Landau levels with both Rashba and Dresselhaus coupling

An electron in the continuum plane has H = ½π² + 0.2(σ_xπ_y − σ_yπ_x) + 0.3(σ_xπ_x − σ_yπ_y), with π = p + ½(−y, x) for a field B = 1, Pauli matrices σ and ħ = m = e = 1. With n the Landau index, the parity (−1)ⁿσ_z is conserved. Enclose E, the second Landau level of parity +1.

Bounds, including intermediate ones, are rounded outwards (lower ones down, upper ones up). Relative gaps and percentages come from the printed numbers.

The state (n, σ_z) has energy (n + ½). The Rashba term joins (n, ↑) to (n + 1, ↓), with the squared element 2·1·0.2²(n + 1) = 0.08(n + 1). The Dresselhaus term joins (n, ↓) to (n + 1, ↑), with 0.18(n + 1). The sector is a chain with energies aᵢ and bonds bᵢ from i to i + 1:
i | n, spin | aᵢ | bᵢ²
0 | 0, ↑ | 0.5 | 0.08
1 | 1, ↓ | 1.5 | 0.36
2 | 2, ↑ | 2.5 | 0.24
3 | 3, ↓ | 3.5 | 0.72
4 | 4, ↑ | 4.5 | 0.4
5 | 5, ↓ | 5.5 | 1.08
6 | 6, ↑ | 6.5 | 0.56
7 | 7, ↓ | 7.5 | 1.44

Cutting the chain gives upper bounds. For lower bounds, Cauchy–Schwarz trades each bond b of the tail for shifts −w and −b²/w of its two sites. If the tail then stays above ε, there are at most as many levels below ε as negative pivots dᵢ = aᵢ − ε − bᵢ²/dᵢ₊₁.

Keep 3 sites, with w alternating between 0.13 and 0.24 from b₂ on. Site 3 becomes 3.5 − 0.24 − 0.24/0.13 ≥ 1.413, and site 4 becomes 4.5 − 0.13 − 0.72/0.24 ≥ 1.370. Every two sites these rise by 0.77 and 0.50. At ε = 1.274:
  d₂ = 1.226 − 0.13 ≈ 1.096
  d₁ = 0.226 − 0.36/1.096 ≈ −0.10247
  d₀ = −0.774 + 0.08/0.10247 ≈ 0.0067
With one negative pivot, E ≥ 1.274. The plain cut at ε = 1.301 has
  d₂ = 1.199
  d₁ = 0.199 − 0.36/1.199 ≈ −0.10125
  d₀ = −0.801 + 0.08/0.10125 ≈ −0.011
With two negative pivots, E ≤ 1.301.

Keep 6 sites, with w alternating between 0.22 and 0.094 from b₅ on. Site 6 becomes 6.5 − 0.094 − 1.08/0.22 ≥ 1.4969090, and site 7 becomes 7.5 − 0.22 − 0.56/0.094 ≥ 1.3225531. Every two sites these rise by 0.36 and 0.30. At ε = 1.2766153:
  d₅ = 4.2233847 − 0.22 ≈ 4.0033847
  d₄ = 3.2233847 − 0.4/4.0033847 ≈ 3.123469246
  d₃ = 2.2233847 − 0.72/3.123469246 ≈ 1.992871785
  d₂ = 1.2233847 − 0.24/1.992871785 ≈ 1.102955477
  d₁ = 0.2233847 − 0.36/1.102955477 ≈ −0.103011068
  d₀ = −0.7766153 + 0.08/0.103011068 ≈ 0.00000028
With one negative pivot, E ≥ 1.2766153. The plain cut at ε = 1.2766201 has
  d₅ = 4.2233799
  d₄ = 3.2233799 − 0.4/4.22338 ≈ 3.128669
  d₃ = 2.2233799 − 0.72/3.128669 ≈ 1.99325009
  d₂ = 1.2233799 − 0.24/1.99325009 ≈ 1.102973534
  d₁ = 0.2233799 − 0.36/1.102973534 ≈ −0.1030105245
  d₀ = −0.7766201 + 0.08/0.1030105245 ≈ −0.00000043
With two negative pivots, E ≤ 1.2766201.

In exact arithmetic, with gaps relative to the cyclotron energy 1:
sites | first w | lower | upper | relative gap | seconds
2 | 0.33 | 1.27 | 1.58 | 0.31 | 0.03
3 | 0.13 | 1.274 | 1.301 | 0.027 | 0.03
4 | 0.24 | 1.2764 | 1.2792 | 0.0028 | 0.03
5 | 0.1 | 1.276615 | 1.276704 | 8.9e-5 | 0.03
6 | 0.22 | 1.2766153 | 1.2766201 | 4.8e-6 | 0.03
8 | 0.21 | 1.2766155406 | 1.2766155436 | 3.0e-9 | 0.03

The eigenstate's weights on sites 0 to 5 are about 0.0916, 0.6907, 0.2044, 0.0123, 9.1e-4 and 2.3e-5 (uncertified). They give ⟨σ_z⟩ ≈ −0.406. Second-order perturbation theory from site 1 gives 1.5 + 0.08/1 − 0.36/1 ≈ 1.2200, which is below the best lower bound by 5.7% of 1.

The first three levels of each parity:
parity | level | lower | upper
+1 | 1 | 0.41194 | 0.41195
+1 | 2 | 1.27661 | 1.27662
+1 | 3 | 2.49194 | 2.49195
−1 | 1 | 0.33417 | 0.33418
−1 | 2 | 1.47111 | 1.47112
−1 | 3 | 2.25022 | 2.25023
The ground level has parity −1, and the first gap lies between 0.07776 and 0.07778.